Casimir bounds for a Heisenberg magnet on an infinite decorated chain of five sites per cell

Site i has spin sᵢ and spin vector Sᵢ (ħ = 1). H is the sum of h over all shifts of the site numbers by multiples of 5. Enclose the ground-state energy per cell, e₀, for
  (a) h = S₁·S₂ + S₁·S₇ + S₂·S₄ + S₂·S₅ + S₃·S₅ + S₄·S₇, with all spins 3/2
  (b) h = S₁·S₂ + S₁·S₇ + S₂·S₄ + 3S₂·S₅ + 3S₃·S₅ + S₄·S₇, with spin 1/2 on sites 1 and 4; 1 on sites 2, 3 and 5
  (c) h = 3S₁·S₂ + 3S₁·S₇ + 3S₂·S₄ + 2S₂·S₅ + S₃·S₅ + 3S₄·S₇, with all spins 1/2
  (d) h = S₁·S₂ + S₁·S₇ + S₂·S₄ + S₂·S₅ + S₃·S₅ + S₄·S₇, with all spins 1/2

Bounds are rounded outwards (lower ones down, upper ones up). Percentages come from the rounded numbers as printed.

(a) Giving each term its own lowest eigenvalue, e₀ ≥ −45/2. Larger blocks can do better, and the addition of angular momenta solves some of them. Translates of a term count as the same term.

If the spins of two groups of sites add up to p ≥ q, the scalar product of their spin vectors is at least −q(p + 1). Allowing stars (a site with some of its neighbours), write h as the sum of the left sides in
  S₃·S₅ ≥ −(3/2)·(5/2) = −15/4
  S₇·(S₁ + S₄ + S₆ + S₉ + S₁₀) ≥ −(3/2)·(17/2) = −51/4
So e₀ ≥ −33/2 = −16.5. Allowing bipartite blocks (two groups with every bond between them) gains nothing.

For an upper bound, take the state, repeated every five sites, with
  S₁ᶻ = S₄ᶻ = S₅ᶻ = 3/2, S₂ᶻ = S₃ᶻ = −3/2
A bond between separate factors of the state gives ⟨Sᵢᶻ⟩⟨Sⱼᶻ⟩. This gives ⟨h⟩ = (3/2)·(−3/2) + (3/2)·(−3/2) + (−3/2)·(3/2) + (−3/2)·(3/2) + (−3/2)·(3/2) + (3/2)·(−3/2) = −27/2 = −13.5.

Hence −16.5 ≤ e₀ ≤ −13.5, a gap of 22% of the trial energy's depth below the spectrum's mean (at 0).

(b) Term by term, e₀ ≥ −16.

Allowing stars, write h as the sum of the left sides in
  S₃·S₅ ≥ −1·2 = −2
  S₇·(S₁ + S₄ + S₆ + S₉ + S₁₀) ≥ −1·4 = −4
  2S₅·(S₂ + S₃) ≥ −2·1·3 = −6
The shared terms add up: 1 + 2 = 3 for S₃·S₅, S₂·S₅. So e₀ ≥ −12. Allowing bipartite blocks gains nothing.

For an upper bound, take the state, repeated every five sites, with
  S₅ and S₂ + S₃ (spin 2) coupled to spin 1 down, with scalar product −3 and ⟨S₂ᶻ⟩ = ⟨S₃ᶻ⟩ = −3/4, ⟨S₅ᶻ⟩ = 1/2
  S₁ᶻ = S₄ᶻ = 1/2
In a group of sites at its largest spin p, Sᵢ acts as sᵢ/p times the group's spin, and an inner bond gives sᵢsⱼ. The moments follow from a rule: if spins p and q are coupled to total spin S with Sᶻ = S, the first has the mean z component [S(S+1) + p(p+1) − q(q+1)]/(2S + 2). This gives ⟨h⟩ = (1/2)·(−3/4) + (1/2)·(−3/4) + (−3/4)·(1/2) + 3·(−3/2) + 3·(−3/2) + (1/2)·(−3/4) = −21/2 = −10.5.

Hence −12 ≤ e₀ ≤ −10.5, a gap of 14% of the trial energy's depth below the spectrum's mean (at 0).

(c) Term by term, e₀ ≥ −45/4.

Allowing stars, write h as the sum of the left sides in
  S₃·S₅ ≥ −(1/2)·(3/2) = −3/4
  S₇·(S₁ + S₄ + S₆ + S₉) ≥ −(1/2)·3 = −3/2
  2S₇·(S₁ + S₄ + S₆ + S₉ + S₁₀) ≥ −2·(1/2)·(7/2) = −7/2
Here 1 + 2 = 3 for S₁·S₇, S₄·S₇, S₁·S₂, S₂·S₄. So e₀ ≥ −23/4 = −5.75. Allowing bipartite blocks gains nothing.

For an upper bound, take the state, repeated every ten sites, with
  S₆ + S₁₁ + S₁₄ + S₁₉ (spin 2) and S₁₂ + S₁₇ (spin 1) coupled to spin 1 up, with scalar product −3 and ⟨S₆ᶻ⟩ = ⟨S₁₁ᶻ⟩ = ⟨S₁₄ᶻ⟩ = ⟨S₁₉ᶻ⟩ = 3/8, ⟨S₁₂ᶻ⟩ = ⟨S₁₇ᶻ⟩ = −1/4
  the singlets S₃·S₅ = S₈·S₁₀ = −3/4
Two cells give e₀ ≤ [3·(−3/8) + 3·(−3/8) + 3·(−3/8) − 3/4 + 3·(−3/8) + 3·(3/8)·(−1/4) + 3·(−3/8) + 3·(−3/8) − 3/4 + 3·(3/8)·(−1/4)]/2 = −141/32 ≤ −4.4062.

Hence −5.75 ≤ e₀ ≤ −4.4062, a gap of 30% of the trial energy's depth below the spectrum's mean (at 0).

(d) Term by term, e₀ ≥ −9/2.

Allowing stars, write h as the sum of the left sides in
  S₃·S₅ ≥ −3/4
  S₇·(S₁ + S₄ + S₆ + S₉ + S₁₀) ≥ −(1/2)·(7/2) = −7/4
So e₀ ≥ −5/2 = −2.5. Allowing bipartite blocks gains nothing.

For an upper bound, take the state, repeated every ten sites, with
  S₆ + S₉ + S₁₁ + S₁₄ (spin 2) and S₁₂ + S₁₇ (spin 1) coupled to spin 1 up, with scalar product −3 and ⟨S₆ᶻ⟩ = ⟨S₉ᶻ⟩ = ⟨S₁₁ᶻ⟩ = ⟨S₁₄ᶻ⟩ = 3/8, ⟨S₁₂ᶻ⟩ = ⟨S₁₇ᶻ⟩ = −1/4
  the singlets S₃·S₅ = S₈·S₁₀ = −3/4
Two cells give e₀ ≤ [−3/8 − 3/8 − 3/8 − 3/4 − 3/8 + (3/8)·(−1/4) − 3/8 + (−1/4)·(3/8) − 3/4 − 3/8]/2 = −63/32 ≤ −1.9687.

Hence −2.5 ≤ e₀ ≤ −1.9687, a gap of 27% of the trial energy's depth below the spectrum's mean (at 0).